Stretching zero-point energy of iodocyclobutane

Consider the 7 bonds to hydrogen of iodocyclobutane (SMILES IC1CCC1), leaving out all other motion: 1 is C–H (1.096 Å, a = 1.97 Å⁻¹); 2 and 3 are C–H (1.103 Å, a = 1.96 Å⁻¹); 4 and 5 are C–H (1.099 Å, a = 1.94 Å⁻¹); 6 is C–H (1.100 Å, a = 1.95 Å⁻¹); 7 is C–H (1.100 Å, a = 1.94 Å⁻¹). With Δrᵢ a bond's extension and aᵢ its Morse parameter, let xᵢ = aᵢΔrᵢ ∈ ℝ, pᵢ = −i∂/∂xᵢ and yᵢ = 1 − exp(−xᵢ). Wilson's kinetic matrix and B3LYP/def2-SVP force constants, rounded and without couplings under 0.4%, give symmetric matrices g and f. In cm⁻¹, H = p·gp + y·fy, with

p·gp = 70.4p₁² + 69.7(p₂² + p₃²) + 68.2(p₄² + p₅² + p₇²) + 68.9p₆² − 3.3(p₂p₄ + p₃p₅) − 3.4p₆p₇,
y·fy = 35000(y₁² + y₆²) + 34000(y₂² + y₃²) + 35700(y₄² + y₅²) + 35400y₇² + 460(y₂y₄ + y₃y₅) + 470y₆y₇.

Bound its lowest eigenvalue E. All claims are about this model, not about experiment.

Bounds, including any figure marked "at least", are rounded outwards (lower ones down, upper ones up); within lower bounds, ε and d·η/2 are rounded up, and the bonds' energies down. The percentages below come from the printed numbers.

Uncoupled, each bond would be a Morse oscillator with energy √(gᵢᵢfᵢᵢ) − gᵢᵢ/4, in all 1552.1133 + 2·1521.9905 + 2·1543.3153 + 1535.6755 + 1536.7454 = 10755.1458. Since |2gᵢⱼpᵢpⱼ| ≤ ε(gᵢᵢpᵢ² + gⱼⱼpⱼ²) for ε = |gᵢⱼ|/√(gᵢᵢgⱼⱼ), and likewise for f, paying for the cross terms leaves the shares (1, 0.976, 0.976, 0.976, 0.976, 0.975, 0.975) of the gᵢᵢ and (1, 0.993, 0.993, 0.993, 0.993, 0.993, 0.993) of the fᵢᵢ. So E ≥ 1552.11 + 2·1498.49 + 2·1519.48 + 1511.19 + 1512.24 = 10611.48, and with one quantum in bond 2 the next level is at least 13506.42.

Completing a square with any vector field F(x) gives p·gp ≥ div F − F·g⁻¹F. Take F = N(y − η) for a matrix N with diagonal d, so that div F = Σdᵢ(1 − yᵢ), and put η = f⁻¹d/2. What remains is a quadratic form, and

E ≥ tr N − d·η/2 whenever f − Nᵀg⁻¹N ⪰ 0.

For N = diag(1569.7, 1525.8, 1525.8, 1546.7, 1546.7, 1538.6, 1539.5) that matrix has the pivots 0.595, 580, 580, 2.66, 2.66, 621, 2.57, and E ≥ 10792.8 − 118.33. The choice N = √(gf) makes the matrix vanish. Its trace is half the sum of the harmonic frequencies 3065.4, 3065.4, 3078.1, 3133.5, 3133.5, 3134.5, 3139.4, which before their rounding is at least 10874.8635. It has d = (1569.71, 1539.23, 1539.23, 1560.19, 1560.19, 1552.71, 1553.60) and η = (0.0224, 0.0225, 0.0225, 0.0217, 0.0217, 0.0220, 0.0218), whose unrounded values give d·η/2 ≤ 120.1212.

From above, take the product of exp(−bᵢ(1 − mᵢ)xᵢ + bᵢyᵢ), with b = (22.3, 22.09, 22.09, 22.88, 22.88, 22.54, 22.78) and means ⟨y⟩ = m = (0.0224, 0.0225, 0.0225, 0.0217, 0.0217, 0.022, 0.0218). Its energy is 5318.25 (kinetic) + 5317.53 (variances) + 120.05 (m·fm). Ritz's method multiplies it by polynomials in y. Each distance below is to the best opposite bound, 10754.750621 or 10754.750623, relative to the anharmonic correction 120.1212.

method | bound | distance | time
N diagonal | ≥ 10674.47 | 67% | 20 ms
N on bonds that meet (13 entries) | ≥ 10754.7423 | 0.0069% | 30 ms
N full (49 entries) | ≥ 10754.7423 | 0.0069% | 8 ms
degree 0 (1 function) | ≤ 10755.9 | 0.96% | 40 ms
degree 2 (36 functions) | ≤ 10754.767 | 0.014% | 40 ms
degree 4 (330 functions) | ≤ 10754.750639 | 1.5×10⁻⁵% | 50 ms
degree 6 (1716 functions) | ≤ 10754.750623 | 1.7×10⁻⁶% | 80 ms

Temple's inequality, with the variance 0.001266 at degree 6 and the next level's bound 13506.42, gives E ≥ 10754.750621. That beats the full N. So 10754.750621 ≤ E ≤ 10754.750623 for iodocyclobutane, and the uncoupled value is too high by at least 0.39.

Forcing some entries of N to zero, and maximizing its trace again, shows what the 5 kinds of pair with the largest |NᵢⱼNⱼᵢ| are worth; the loss is the fall in the lower bound. Couplings are relative to the geometric mean of the diagonal, and the correlation of the y's is the Ritz state's.

pairs | bonds | in g | in f | correlation | loss
(6,7) | C–H, C–H | −0.025 | 0.007 | −0.016 | 28
(2,4) (3,5) | C–H, C–H | −0.024 | 0.007 | −0.015 | 53
(1,2) (1,3) | C–H, C–H | 0 | 0 | 0.000 | <0.3
(1,4) (1,5) | C–H, C–H | 0 | 0 | 0.000 | <0.3
(1,6) | C–H, C–H | 0 | 0 | 0.000 | <0.3

For other masses, recalculate the full N, and the Ritz value at degree 6 with b and m adapted to the new g. A deuteron on bond 1 makes g₁₁ = 37.97 and 10345.937 ≤ E ≤ 10345.946. A deuteron on bond 2 makes g₂₂ = 37.6 and 10353.814 ≤ E ≤ 10353.824. A deuteron on bond 4 makes g₄₄ = 36.75 and 10347.452 ≤ E ≤ 10347.461. A deuteron on bond 6 makes g₆₆ = 37.12 and 10349.398 ≤ E ≤ 10349.408. A deuteron on bond 7 makes g₇₇ = 36.75 and 10349.188 ≤ E ≤ 10349.198. In this model deuterium therefore prefers bond 1 (C–H), by at least 1.5 cm⁻¹.

Gaps and ratios use the printed bounds unless stated. Intermediate decimals and uncertified values are each rounded from full precision. The final lower bound is from Temple's inequality.